Dicke model of 20 + 2 qubits with a direct dipole coupling

Qubits with Pauli matrices X, Y, Z form groups of N = 20 and 2, and Σₛ sums over group s. They couple to an untruncated mode through q = a + a† and yₛ = ΣₛXᵢ/√Nₛ. In units of a's quantum,
H = a†a + 0.25Σ₁Zᵢ + 0.5Σ₂Zᵢ + 0.25qy₁ + 0.5qy₂ + 0.5y₂².
Enclose the ground energy E over all spin sectors, and ⟨q²⟩.

Bounds are rounded outwards (lower ones down, upper ones up), and product states' energies are rounded up. Gaps come from the printed numbers.

With |A|² = A†A, a†a = |a − a†|²/4 + q²/4 − 1/2, so the commuting coordinates x = (q, y₁, y₂) have the potential xᵀKx/4, with K = [1, 0.5, 1; 0.5, 0, 0; 1, 0, 2]. The qubits' splittings are Δ = 0.5, 1. If each group were an oscillator (Holstein–Primakoff), the squared frequencies would be the eigenvalues of diag(1, 0.5, 1)(K + diag(0, 0.5, 1)), so z³ − 4.25z² + 2.875z − 0.125 = 0 and z ≈ 0.0467, 0.783, 3.42. The unrounded roots estimate E as (Σ√z − 2.5)/2 − 6 ≈ −5.775. A product state with ⟨X⟩ = 0, 0, and each mode in its best Gaussian state, gives E ≤ −5.500. Ritz's method on 1488 permutation-symmetric states about it gives E ≤ −5.766, a gain of C ≈ 0.266.

From below, subtract |A|²/4 for one operator A on each mode and each qubit, as if the ground state were a Gaussian in x.
For a: A = (a − a†) + 0.86q + 0.43y₁ + 0.49y₂. Its commutator leaves (0.86 − 1)/2 = −0.07.
For a qubit of group 1: A = −icY + 0.73(X − y₁/√20) + (0.29q + 0.56y₁ − 0.09y₂)/√20. Its own X has the weight 0.73 + (0.56 − 0.73)/20 = 0.7215, so c = 0.5/0.7215 ≈ 0.69300 makes the commutator supply 0.25Z. In the sum over the group, Σ(X − y/√N)² = N − y² and its cross terms cancel, so the group costs 20(c² + 0.73²)/4 ≤ 5.066.
For a qubit of group 2: A = −icY + 0.67(X − y₂/√2) + (0.4q − 0.11y₁ + 1.47y₂)/√2. Its own X has the weight 0.67 + (1.47 − 0.67)/2 = 1.07, so c = 1/1.07 ≈ 0.93458, and the cost is 2(c² + 0.67²)/4 ≤ 0.662.
Let W's rows be the linear forms in x that end each A. What is left of K is
K + diag(0, 0.73², 0.67²) − WᵀW = [0.0163, 0.0118, 0.0167; 0.0118, 0.0223, 0.0014; 0.0167, 0.0014, 0.0398].
That is positive semidefinite, with the nonzero pivots 0.016, 0.014, 0.014, so E ≥ −0.07 − 5.066 − 0.662 = −5.798.

With more digits, and with parts of W left out:
restriction | lower bound | gap/C | time
no x in the mode's A (adiabatic) | −6.119 | 1.3 | 60 ms
W diagonal | −6.624 | 3.2 | 20 ms
no q in the qubits' A | −5.903 | 0.52 | 20 ms
no y in the mode's A | −5.960 | 0.73 | 20 ms
no restriction | −5.782 | 0.060 | 20 ms
The oscillator estimate lies inside the enclosure.

Re-optimized squares give H + 0.05q² ≥ −5.694 and H − 0.01q² ≥ −5.805. Subtracting E ≤ −5.766 and dividing shows 1.44 ≤ ⟨q²⟩ ≤ 3.9 in the ground state, where a's vacuum has 1.

With one thing changed, and C taken afresh in each row:
change | product state's ⟨X⟩ | its energy | oscillator estimate | E | gap/C
mode–qubit couplings × 0.25 | 0, 0 | −5.50000 | −5.63997 | [−5.62452, −5.62404] | 0.0039
× 0.5 | 0, 0 | −5.5000 | −5.6592 | [−5.6455, −5.6434] | 0.015
× 0.75 | 0, 0 | −5.5000 | −5.6968 | [−5.6874, −5.6823] | 0.028
× 1.5 | 0.856, 0.974 | −7.931 | unstable | [−8.056, −7.958] | 3.6
× 2 | 0.954, 0.994 | −13.138 | unstable | [−13.211, −13.148] | 6.3
each N × 4 | 0, 0 | −23.5000 | −23.7748 | [−23.7760, −23.7728] | 0.012
each N × 20 | 0, 0 | −119.50000 | −119.77481 | [−119.77502, −119.77441] | 0.0022